The best shape of cluster for the attractive Hubbard model on the tetragonal lattice of chains at n = 1

Spin-½ electrons move on an infinite three-dimensional lattice. The bond vectors, in the lattice basis, are of two types:
  α (chains): (1,0,0), with t = 1
  β (between chains): (0,1,0), (0,0,1), with t = 0.7
Each site has six bonds.

  H = −Σ_bonds t T_ij + Σ_sites (U/2) q_i²,

with T_ij = Σ_σ (c†_iσ c_jσ + h.c.) and q_i = n_i − 1. Here U = −1. There is n = 1 electron per site, and e is the ground-state energy per site.

Which of these clusters of five sites gives the highest lower bound on e? Sites are named by position, so 100 is the site at (1,0,0).
  (a) 001 002 010 011 102
  (b) 000 001 002 011 101
  (c) 000 001 010 101 201
  (d) 000 001 010 100 200
  (e) 000 001 010 101 110
  (f) 011 101 110 111 211
  (g) 000 001 010 011 100
  (h) 000 001 010 100 101
  (i) 000 001 100 101 200

Bounds are rounded outwards (lower ones down, upper ones up), and a tiny safety margin can shift even round values. Gaps come from the printed numbers.

Averaging a ground state over the lattice's symmetries keeps its energy and gives equivalent terms equal means. So if a cluster operator h has the same total coefficient, for each type of term, as one cell of H, then e = ⟨h⟩, which is at least the lowest level λ of h over all sectors of particle number and Sᶻ. Particle–hole symmetry makes a chemical potential unnecessary. A cluster's means refer to the lowest state of h, or to a mixture if there are several. A cell has one α bond and two β bonds, so with the sites numbered as listed, equal weights are:
cluster | bonds | shape | weight of a bond (α, β) | of a site
(a) | α 25, β 12 14 34 | path | 1, 2/3 | 1/5
(b) | α 25, β 12 23 24 | star | 1, 2/3 | 1/5
(c) | α 24 45, β 12 13 | path | 1/2, 1 | 1/5
(d) | α 14 45, β 12 13 | tree | 1/2, 1 | 1/5
(e) | α 24 35, β 12 13 | path | 1/2, 1 | 1/5
(f) | α 14 45, β 24 34 | star | 1/2, 1 | 1/5
(g) | α 15, β 12 13 24 34 | 4-ring, one dangling site | 1, 1/2 | 1/5
(h) | α 14 25, β 12 13 45 | 4-ring, one dangling site | 1/2, 2/3 | 1/5
(i) | α 13 24 35, β 12 34 | 4-ring, one dangling site | 1/3, 1 | 1/5

Upper bounds come from trial states. Uncorrelated sites, filled at random so as to minimize just the on-site terms, have energy −0.5. A Hartree–Fock state with no appreciable local spins and about equal densities on all sites gives e ≤ −1.8811. Separate rods holding 2/3 of the bonds, in matrix-product states of bond dimension 50, give e ≤ −1.5606. A gap is the distance from a lower bound to −1.8811, relative to the energy −0.5 + 1.8811 = 1.3811 gained over the uncorrelated sites.

N lists the particle numbers in one optimal mixture, with uncertified probabilities.
cluster | equal weights | optimized weights | gap | N | seconds
(a) | −3.7669 | −3.5686 | 122% | 4 (0.32), 5 (0.36), 6 (0.32) | 0.1
(b) | −2.9453 | −2.8338 | 69% | 2 (0.030), 3 (0.085), 4 (0.260), 5 (0.250), 6 (0.260), 7 (0.085), 8 (0.030) | 0.1
(c) | −3.5555 | −3.4651 | 115% | 4 (0.31), 5 (0.38), 6 (0.31) | 0.1
(d) | −3.4261 | −3.0743 | 86% | 4 (0.32), 5 (0.35), 6 (0.32), others (0.01) | 0.1
(e) | −3.4935 | −3.4767 | 116% | 4 (0.34), 5 (0.32), 6 (0.34) | <0.1
(f) | −2.7998 | −2.6960 | 59% | 2 (0.033), 3 (0.039), 4 (0.262), 5 (0.312), 6 (0.262), 7 (0.059), 8 (0.033) | 0.1
(g) | −3.4331 | −3.0747 | 86% | 4 (0.32), 5 (0.35), 6 (0.32), others (0.01) | 0.1
(h) | −2.9627 | −2.7984 | 66% | 4 (0.38), 5 (0.24), 6 (0.38) | 0.1
(i) | −3.2728 | −3.0640 | 86% | 4 (0.28), 5 (0.44), 6 (0.28) | 0.1

Cluster (f) is best either way. More bonds do not settle it: (g) has 5, against 4 in (f). Reweighting helps (g) most, by 0.3584.

The weights of (a) round to
  h = −T_25 − 0.97 T_12 − 0.27 T_14 − 0.16 T_34 − 0.08 q_1² − 0.33 q_2² + 0.01 q_3² − 0.05 q_4² − 0.05 q_5².
With 0, 1, 2, … electrons the lowest levels are about −0.50, −1.72, −3.10, −3.32, −3.569, −3.567, −3.569, −3.32, −3.10, −1.72, −0.50. The proved minimum gives e ≥ −3.5693. A separate certificate, not shown, has less rounded coefficients, and its own minimum over all particle numbers gives −3.5686.

The weights of (h) round to
  h = −0.57 T_14 − 0.43 T_25 − 0.7 T_12 − 0.27 T_13 − 0.43 T_45 − 0.36 q_1² + 0.01 q_3² − 0.15 q_5².
The levels are about −0.50, −1.47, −2.53, −2.65, −2.798, −2.798, −2.798, −2.65, −2.53, −1.47, −0.50. The proved minimum gives e ≥ −2.7985. A separate certificate with less rounded coefficients gives −2.7984.

For (f), h is the sum over rows of the coefficient times the average of the operators.
operators | equal share | mean at equal shares (uncertified) | optimized coefficient, rounded
q_i², total −0.5:
  q_1², q_5² | 2/5 | 0.85 | 0
  q_2², q_3² | 2/5 | 0.74 | 0
  q_4² | 1/5 | 0.51 | −0.5
The terms that leave no choice add −(T_14 + T_45)/2 − 1.4(T_24 + T_34)/2.
The levels are about −0.50, −1.49, −2.696, −2.696, −2.696, −2.696, −2.696, −2.696, −2.696, −1.49, −0.50. The proved minimum gives e ≥ −2.6960. Equal weights let ⟨q_1²⟩ exceed ⟨q_4²⟩ by 0.34, and the optimum brings both to about 0.55.

The gap 0.8149 of (f) splits among the terms of H by the difference of their uncertified means:
term | coefficient per site | mean in the bound | in the best trial state | part of the gap
T_ij on α bonds | −1 | 0.8177 | 0.8550 | −0.0373
T_ij on β bonds | −1.4 | 1.1448 | 0.5544 | 0.8266
q_i² | −0.5 | 0.5511 | 0.5000 | 0.0256

Two shapes can share H, each adding its own λ. Pairing (f) with (b) gives −2.6630 and with (g) −2.6656, and pairing it with (a), (c), (d), (e), (h) or (i) gains nothing at this precision.

Result: −2.6630 ≤ e ≤ −1.8811, a gap of 57%. The lower bound comes from pairing (f) with (b), by a separate certificate that is not shown.

With U set to zero, the optimized bounds become (a) −3.3104, (b) −2.5717, (c) −3.2073, (d) −2.8143, (e) −3.2182, (f) −2.4332, (g) −2.8143, (h) −2.5334 and (i) −2.8001, so the lead is unchanged.